Ising model on the trellis lattice, with J₁, J₂, J₂′, J₄ and J₆

The infinite trellis lattice has sites (0,0), (0,1), repeated with periods (2,0) and (1,2), with metric R² = x² + 3y². Each site has a spin σ = ±1, and H = Σ J σᵢσⱼ, counting each pair once, with couplings labelled by symmetry class.

class | R² | example | pairs per site
1 | 3 | (0,0) to (0,1) | 1/2
2 | 4 | (1,−1) to (0,0) | 1
2′ | 4 | (0,0) to (2,0) | 1
4 | 12 | (3,−1) to (0,0) | 1
6 | 16 | (0,0) to (4,0) | 1

Bound the ground-state energy per site, E₀, for (J₁, J₂, J₂′, J₄, J₆) = (−6, −4, 2, −1, 1), (−12, 2, 6, 6, 3), (3, −2, −1, 1, 1), (4, 1, 3, −2, 1) and (3, 1, 1, 1, 1).

With spatial averages C = ⟨σᵢσⱼ⟩, the energy per site is E = (1/2)J₁C₁ + J₂C₂ + J₂′C₂′ + J₄C₄ + J₆C₆. An inequality that holds in every state of a small cluster can be averaged over all the cluster's symmetry images. That makes it a linear constraint on these moments in any configuration, periodic or not. Below, a, b, c, … are the values on a cluster's sites, in order, and brackets give the classes of their pairs. Each step adds a constraint that the last optimum violates, and minimizes E again. The steps were picked from a wider search, with the final certificate known.

For (−6, −4, 2, −1, 1), E = −3C₁ − 4C₂ + 2C₂′ − C₄ + C₆. Term by term, E ≥ −11 at the moments (C₁, C₂, C₂′, C₄, C₆) = (1, 1, −1, 1, −1).
On the equilateral triangle a (1,−1), b (0,0), c (2,0) [ab, ac in class 2; bc in 2′], ⟨(b+c−a)²⟩ = 3 − 4C₂ + 2C₂′ ≥ 1, as the sum is odd, so L₁ = 1 − 2C₂ + C₂′ ≥ 0. It was −2 at the last optimum; now linear programming gives E ≥ −7 at (1, 1, 1, 1, −1).
On the right triangle a (1,−1), b (0,0), c (4,0) [ab in 2; ac in 4; bc in 6], (b+c−a)² ≥ 1 gives L₂ = 1 − C₂ − C₄ + C₆ ≥ 0. It was −2; now E ≥ −6 at (1, 0, −1, 1, 0).
On (−2,0), (0,0), (2,0) [ab, bc in 2′; ac in 6], (a+b+c)² ≥ 1 gives L₃ = 1 + 2C₂′ + C₆ ≥ 0. It was −1; now E ≥ −29/5 at (1, 1/5, −3/5, 1, 1/5).
On (1,−1), (−2,0), (0,0) [ac in 2; bc in 2′; ab in 4], (b+c−a)² ≥ 1 gives L₄ = 1 − C₂ + C₂′ − C₄ ≥ 0. It was −4/5; now E ≥ −17/3 at (1, 1/3, −1/3, 1/3, −1/3).
On a (−1,−1), b (1,−1), c (−2,0), d (0,0), e (2,0) [ac, ad, bd, be in 2; ab, cd, de in 2′; ae, bc in 4; ce in 6], ⟨(c+d+e−a−b)²⟩ = 5 − 8C₂ + 6C₂′ − 4C₄ + 2C₆ ≥ 1, so L₅ = 2 − 4C₂ + 3C₂′ − 2C₄ + C₆ ≥ 0. It was −4/3; now E ≥ −11/2 at (1, 1/2, 0, −1/2, −1).
The certificate is E + 11/2 = (5/4)L₁ + (1/2)L₂ + (1/4)L₅ + 3(1 − C₁) + (1/4)(1 + C₆), in which no term is negative. From above, a search of periodic cells suggests σ = −1 only where 2x − y ≡ 0, 3, 4, 15 mod 16 (8-site cell). Per cell 0 of 4, 2 of 8, 4 of 8, 6 of 8 and 8 of 8 pairs are antiparallel, which matches the optimum, so E₀ = −11/2.
Relative to the ordering energy (a uniformly random configuration’s energy minus this one’s), 11/2, the gap went 100%, 27%, 9.1%, 5.5%, 3.0%, 0, and dropping one constraint reopens it to 15% (L₁), 9.1% (L₂) or 3.0% (L₅). For general couplings the multipliers are (3J₄ − 3J₂ − 2J₂′)/4 on L₁, (−J₂ − 2J₂′ − J₄)/2 on L₂, (J₂ + 2J₂′ − J₄)/4 on L₅, −J₁/2 on (1 − C₁) and (J₂ + 2J₂′ + 3J₄ + 4J₆)/4 on (1 + C₆). Varying J₂ alone, the proof holds for −5 ≤ J₂ ≤ −3. Below −5 the structure is beaten by σ = +1 everywhere, with moments (1, 1, 1, 1, 1).

For (−12, 2, 6, 6, 3), E = −6C₁ + 2C₂ + 6C₂′ + 6C₄ + 3C₆. With L₁ to L₅, E ≥ −17 at (1, −1, −1, −1, 1).
On the sites of L₄, (a+b+c)² ≥ 1 gives L₆ = 1 + C₂ + C₂′ + C₄ ≥ 0. It was −2; now E ≥ −15 at (1, 0, 0, −1, −1).
On the sites of L₂, (a+b+c)² ≥ 1 gives L₇ = 1 + C₂ + C₄ + C₆ ≥ 0. It was −1; now E ≥ −43/3 at (1, 1/3, −1/3, −1, −1/3).
The certificate is E + 43/3 = (7/3)L₃ + (4/3)L₆ + (2/3)L₇ + 6(1 − C₁) + 4(1 + C₄). Take σ = −1 only where x ≡ 0, 1, 2 mod 6 (12-site cell). Per cell 0 of 6, 4 of 12, 8 of 12, 12 of 12 and 8 of 12 pairs are antiparallel, which matches the optimum, so E₀ = −43/3.
Relative to the ordering energy, 43/3, the gap went 19%, 4.7%, 0, and dropping one constraint reopens it to 1.9% (L₃), 19% (L₆) or 4.7% (L₇). The simpler choice of σ = −1 only where 2x − y ≡ 0, 3, 4, 15 mod 16 (8-site cell) has moments (1, 1/2, 0, −1/2, −1), so the certificate's nonzero terms are L₆ = 1 and 1 + C₄ = 1/2, and it lies (4/3)·1 + 4·(1/2) = 10/3 above the lower bound.

For (3, −2, −1, 1, 1), E = (3/2)C₁ − 2C₂ − C₂′ + C₄ + C₆. With L₁ to L₇, E ≥ −13/2 at (−1, 1, 1, −1, −1).
On the sites of L₄, (a+b−c)² ≥ 1 gives L₈ = 1 − C₂ − C₂′ + C₄ ≥ 0. It was −2; now E ≥ −4 at (−1, 1/2, 0, −1/2, −1).
The certificate is E + 4 = (1/4)L₁ + (1/4)L₂ + (5/4)L₈ + (3/2)(1 + C₁) + (3/4)(1 + C₆). Take σ = −1 only where 2x − 3y ≡ 0, 1, 5, 12 mod 16 (8-site cell). Per cell 4 of 4, 2 of 8, 4 of 8, 6 of 8 and 8 of 8 pairs are antiparallel, which matches the optimum, so E₀ = −4.
Relative to the ordering energy, 4, the gap went 63%, 0, and dropping one constraint reopens it to 4.2% (L₂) or 63% (L₈). Dropping just L₁ costs nothing. As C₂′ = (1/2)L₁ − (1/2)L₂ − (1/2)L₈ + (1/2)(1 + C₆), any configuration within ε of E₀ has −2ε ≤ C₂′ ≤ 2ε.

For (4, 1, 3, −2, 1), E = 2C₁ + C₂ + 3C₂′ − 2C₄ + C₆. With L₁ to L₈, E ≥ −7 at (−1, −1, −1, 1, 1).
On the sites of L₂, (a+b−c)² ≥ 1 gives L₉ = 1 + C₂ − C₄ − C₆ ≥ 0. It was −2; now E ≥ −6 at (−1, −1, 0, 1, −1).
On the sites of L₄, (a−b+c)² ≥ 1 gives L₁₀ = 1 + C₂ − C₂′ − C₄ ≥ 0. It was −1; now E ≥ −17/3 at (−1, −1/3, −1/3, 1, −1/3).
The certificate is E + 17/3 = (5/3)L₃ + (2/3)L₉ + (1/3)L₁₀ + 2(1 + C₁) + (1 − C₄). Take σ = −1 only where x + 3y ≡ 0, 1, 2 mod 6 (12-site cell). Per cell 6 of 6, 8 of 12, 8 of 12, 0 of 12 and 8 of 12 pairs are antiparallel, which matches the optimum, so E₀ = −17/3.
Relative to the ordering energy, 17/3, the gap went 24%, 5.9%, 0, and dropping one constraint reopens it to 59% (L₃), 24% (L₉) or 5.9% (L₁₀). For general couplings the multipliers are (J₂ + J₂′ + J₆)/3 on L₃, (J₂ + J₂′ − 2J₆)/3 on L₉, (2J₂ − J₂′ + 2J₆)/3 on L₁₀, J₁/2 on (1 + C₁) and −J₂ − J₄ on (1 − C₄). Varying J₄ alone, the proof holds for J₄ ≤ −1.

For (3, 1, 1, 1, 1), E = (3/2)C₁ + C₂ + C₂′ + C₄ + C₆. With L₁ to L₁₀, E ≥ −17/6 at (−1, −1, −1/3, 1/3, −1/3).
The certificate is E + 17/6 = (1/3)L₃ + (1/3)L₆ + (2/3)L₇ + (3/2)(1 + C₁). Take σ = −1 only where 2x + 3y ≡ 0, 1, 5 mod 6 (6-site cell). Per cell 3 of 3, 2 of 6, 4 of 6, 6 of 6 and 4 of 6 pairs are antiparallel, and the moments are (−1, 1/3, −1/3, −1, −1/3), so E₀ = −17/6.
Relative to the ordering energy, 17/6, dropping one constraint reopens the gap to 24% (L₃), 24% (L₆) or 24% (L₇). The simpler choice of σ = −1 only where y ≡ 0 mod 2 (2-site cell) has moments (−1, −1, 1, −1, 1), so the certificate's nonzero term is L₃ = 4, and it lies (1/3)·4 = 4/3 above the lower bound.

The searches whose results were kept took under 0.01 s, with candidate clusters and inequalities already listed.